A quantum dot of ten unit cubes in three layers

Layer 1:
A B ·
C · ·
D · ·

Layer 2:
· · ·
E · ·
F G ·

Layer 3:
· · ·
· · ·
H I J

Layers are stacked along z, with x to the right and y up the page. Bound the lowest eigenvalue λ of the continuum −∇² in the union of A to J, with ψ = 0 on its surface. How much does λ rise when one cube is removed?

Bounds, including those on each rise, are rounded outwards (lower ones down, upper ones up). Gaps and rises come from the printed bounds.

Enlarging the dot lowers λ, so the enclosing 3×3×3 box gives λ ≥ π²(1/9 + 1/9 + 1/9) ≥ 3.289. The ball of the same volume 10, with a radius just under 1.3366, lies lower too (Faber–Krahn), so λ ≥ π²/1.3366² ≥ 5.524. Along a wall-to-wall chord of length ℓ, the kinetic energy is at least π²/ℓ² per unit probability. Summed over the axis-parallel chords through a point, 1/ℓ² is 1/9 + 1/4 + 1/4 = 11/18 in F; 1/9 + 1/9 + 1 = 11/9 in D and H; 1/9 + 1/4 + 1 = 49/36 in A, C and I; 1/4 + 1/4 + 1 = 3/2 in E and G; 1/9 + 1 + 1 = 19/9 in J; 1/4 + 1 + 1 = 9/4 in B. So λ ≥ 11π²/18 ≥ 6.031.

A plane section, which costs at least its own lowest level (certified separately), can replace two of the chords. Each cube then pays for its section and for the chord normal to it.

normal | sections and their lower bounds | a cheapest cube | λ ≥
x | ACDEFH 4.48; GI 12.33; B, J 19.73 | H: 4.48 + π²/9 | 5.57
y | DFGHIJ 4.48; AB, CE 12.33 | D: 4.48 + π²/9 | 5.57
z | ABCD 9.35; EFG 9.58; HIJ 10.96 | D: 9.35 + π²/9 | 10.44

The inscribed 1×2×2 box CDEF gives λ ≤ 3π²/2 ≤ 14.81. A better trial state mixes the normalized ground states of two boxes, each extended by zero: u₁ on CDEF (1×2×2, level 14.81) and u₂ on FGHI (2×1×2, level 14.81). Where they overlap, (∫uᵢuⱼ, ∫∇uᵢ·∇uⱼ) is (0.114, 0.283) for u₁u₂. These are rounded to the safe side, and ψ = u₁ + u₂ has ∫ψ² ≥ 2.228 and ∫|∇ψ|² ≤ 30.186, so λ ≤ 13.55.

Hersch's method gives each shared face its own number p, and adds p∫ψ² over that face to the energy on one side and −p∫ψ² on the other, which changes nothing in total. Each cube then separates into intervals with these Robin coefficients at their ends (∞ at walls), and λ is at least the lowest cube's level. The table gives each interval's two coefficients and its ground state, with rounded constants and coordinates measured within the cube, and adds up the exact levels, each rounded down.

cube | x ends: ground state | y | z | level ≥
A | (∞, 2.8): sin(2.43x) | (−2.1, ∞): sinh(2.03(1−y)) | (∞, ∞): sin(πz) | 5.89 − 4.12 + 9.86 = 11.63
B | (−2.8, ∞): sinh(2.78(1−x)) | (∞, ∞): sin(πy) | (∞, ∞): sin(πz) | −7.72 + 9.86 + 9.86 = 12.00
C | (∞, ∞): sin(πx) | (−0.3, 2.1): sin(0.847(1−y) + 0.38) | (∞, −0.6): sin(1.05z) | 9.86 + 0.71 + 1.10 = 11.67
D | (∞, ∞): sin(πx) | (∞, 0.3): sin(1.74y) | (∞, −1.3): sinh(0.978z) | 9.86 + 3.03 − 0.96 = 11.93
E | (∞, ∞): sin(πx) | (−1.5, ∞): sinh(1.29(1−y)) | (0.6, ∞): sin(1.88(1−z)) | 9.86 − 1.66 + 3.53 = 11.73
F | (∞, 1.5): sin(2.17x) | (∞, 1.5): sin(2.17y) | (1.3, 1.4): cos(1.48z − 0.72) | 4.72 + 4.72 + 2.18 = 11.62
G | (−1.5, ∞): sinh(1.29(1−x)) | (∞, ∞): sin(πy) | (∞, 0.6): sin(1.88z) | −1.66 + 9.86 + 3.53 = 11.73
H | (∞, 0.4): sin(1.79x) | (∞, ∞): sin(πy) | (−1.4, ∞): sinh(1.14(1−z)) | 3.20 + 9.86 − 1.31 = 11.75
I | (−0.4, 2.8): sin(0.834(1−x) + 0.29) | (∞, ∞): sin(πy) | (−0.6, ∞): sin(1.05(1−z)) | 0.69 + 9.86 + 1.10 = 11.65
J | (−2.8, ∞): sinh(2.78(1−x)) | (∞, ∞): sin(πy) | (∞, ∞): sin(πz) | −7.72 + 9.86 + 9.86 = 12.00

Hence λ ≥ 11.62, set by F, which beats the planes' 10.44. Subdividing tightens this. Each row below uses the optimal p on its grid for the lower bound, and Rayleigh–Ritz with piecewise triquadratic functions for the upper one. Graded parts grow as 1:3:5 from both ends.

parts per side | numbers p | functions | lower | upper | gap/upper | time
1 | 11 | 23 | 11.71 | 13.08 | 10% | 10 ms
2 equal | 164 | 375 | 12.11 | 12.88 | 6.0% | 40 ms
4 equal | 1616 | 3983 | 12.43 | 12.78 | 2.7% | 0.3 s
4 graded | 1616 | 3983 | 12.51 | 12.77 | 2.0% | 0.3 s
6 graded | 5796 | 14663 | 12.61 | 12.75 | 1.1% | 1.8 s

Removing a cube can only raise λ. The same method encloses the new level, here for seven of the cubes, favouring the well-occupied ones, beside the (uncertified) probability that each held before. Rises are measured from [12.61, 12.75].

removed | probability | lower | upper | rise
A, which cuts off B | 0.2% | 12.55 | 12.81 | at most 1.6%
B | <0.1% | 12.51 | 12.77 | at most 1.3%
C, which cuts off AB | 7.4% | 13.28 | 13.52 | 4.1% to 7.3%
D | 9.2% | 13.69 | 13.89 | 7.3% to 11%
E | 12% | 14.29 | 14.37 | 12% to 14%
F, which cuts off GHIJ | 43% | 17.33 | 17.63 | 35% to 40%
G | 12% | 14.26 | 14.35 | 11% to 14%